Sharing the kinetic energy among the terms of the potential 0.25√r + r in four dimensions

In the continuum in four dimensions, H = −∇² + V(r) (ħ = 1, mass ½), with V(r) = 0.25√r + r. Bound the lowest level E for ℓ = 0, ℓ = 2 and ℓ = 4 by splitting H into two one-term problems. Errors, in brackets, are relative to the kinetic energy.

Bounds are rounded outwards (lower ones down, upper ones up), and the scaled levels ε are rounded down. Errors come from the printed numbers.

Give each term a share x of T = −∇². The lowest level of a sum is at least the sum of the lowest levels, which by scaling are 0.25^(4/5) x^(1/5) ε for 0.25√r and x^(1/3) ε for r. Each ε is the level for coefficients of unit size. It depends on λ, where the centrifugal term is (λ² − ¼)/r². Validated node counts bound ε from below. The best shares make ⟨T⟩ equal in the pieces' own ground states. Next, λ²/r² can have its own shares y, so that a piece's kinetic part is proportional to x(−d²/dr² − 1/(4r²)) + yλ²/r², and its own λ is λ√(y/x). The best y make the pieces agree on ⟨1/r²⟩ too. Moments are uncertified, as is a piece's slack, which is its energy in the true state minus its lowest level. Errors are measured from the middle of the true level's interval.

For ℓ = 0, λ = 1, and the true level has 3.2089029 < E < 3.2089030, ⟨T⟩ ≈ 1.01 and ⟨1/r²⟩ ≈ 0.541. With ε = 2.08626 and 2.87209, equal shares give 0.599 + 2.280, or E ≥ 2.87 (34%), and ⟨T⟩ ≈ 0.240 and 1.52. Shares 0.0824 and 0.9176 give 0.417740 + 2.790932, or E ≥ 3.20867 (0.023%), with ⟨T⟩ ≈ 1.01 and 1.01, and ⟨1/r²⟩ ≈ 0.561 and 0.539. With both kinds of share:
term | x | y | own λ | ε | level | ⟨1/r²⟩
0.25√r | 0.075 | 0.0886 | 1.0869 | 2.12581 | 0.4177233 | 0.541
r | 0.925 | 0.9114 | 0.99262 | 2.86458 | 2.7910966 | 0.541
This sums to E ≥ 3.208819 (0.0083%), so y removes 64% of the error. The radial function exp(−½(r/b)²) has ⟨H⟩ ≈ 2/b² + 0.283251√b + 1.32934b. At b = 1.4 that is 1.02041 + 0.33515 + 1.86108, so E ≤ 3.2167 (0.77%). The radial function exp(−½(r/b)^1.7) has ⟨H⟩ ≈ 1.419432/b² + 0.3073604√b + 1.57278b. At b = 1.18 that is 1.019414 + 0.333879 + 1.855880, so E ≤ 3.20918 (0.027%).

For ℓ = 2, λ = 3, and the true level has 5.0920900 < E < 5.0920901, ⟨T⟩ ≈ 1.63 and ⟨1/r²⟩ ≈ 0.140. With ε = 2.81186 and 4.65816, equal shares give 0.807 + 3.697, or E ≥ 4.50 (36%), and ⟨T⟩ ≈ 0.323 and 2.46. Shares 0.0663 and 0.9337 give 0.539074 + 4.552852, or E ≥ 5.09192 (0.010%), with ⟨T⟩ ≈ 1.63 and 1.63, and ⟨1/r²⟩ ≈ 0.143 and 0.140. With both kinds of share:
term | x | y | own λ | ε | level | ⟨1/r²⟩
0.25√r | 0.058 | 0.0688 | 3.2674 | 2.88942 | 0.5393222 | 0.140
r | 0.942 | 0.9312 | 2.9828 | 4.64432 | 4.5527357 | 0.140
This sums to E ≥ 5.092057 (0.0020%), so y removes 81% of the error. The radial function r² exp(−½(r/b)^1.7) has ⟨H⟩ ≈ 2.548188/b² + 0.385542√b + 2.4242865b. At b = 1.25 that is 1.630840 + 0.431049 + 3.030358, so E ≤ 5.09225 (0.0098%).

For ℓ = 4, λ = 5, and the true level has 6.6491756 < E < 6.6491757, ⟨T⟩ ≈ 2.13 and ⟨1/r²⟩ ≈ 0.0727. With ε = 3.33036 and 6.14867, equal shares give 0.956 + 4.880, or E ≥ 5.83 (38%), and ⟨T⟩ ≈ 0.383 and 3.25. Shares 0.0583 and 0.9417 give 0.622267 + 6.026781, or E ≥ 6.64904 (0.0064%), with ⟨T⟩ ≈ 2.13 and 2.13, and ⟨1/r²⟩ ≈ 0.0737 and 0.0727. With both kinds of share:
term | x | y | own λ | ε | level | ⟨1/r²⟩
0.25√r | 0.05 | 0.0598 | 5.4681 | 3.43545 | 0.6224861 | 0.0727
r | 0.95 | 0.9402 | 4.9741 | 6.1306 | 6.0266714 | 0.0727
This sums to E ≥ 6.649157 (0.00088%), so y removes 86% of the error. The radial function r⁴ exp(−½(r/b)^1.7) has ⟨H⟩ ≈ 3.575967/b² + 0.437646√b + 3.103417b. At b = 1.29 that is 2.148889 + 0.497070 + 4.003408, so E ≤ 6.64937 (0.0091%).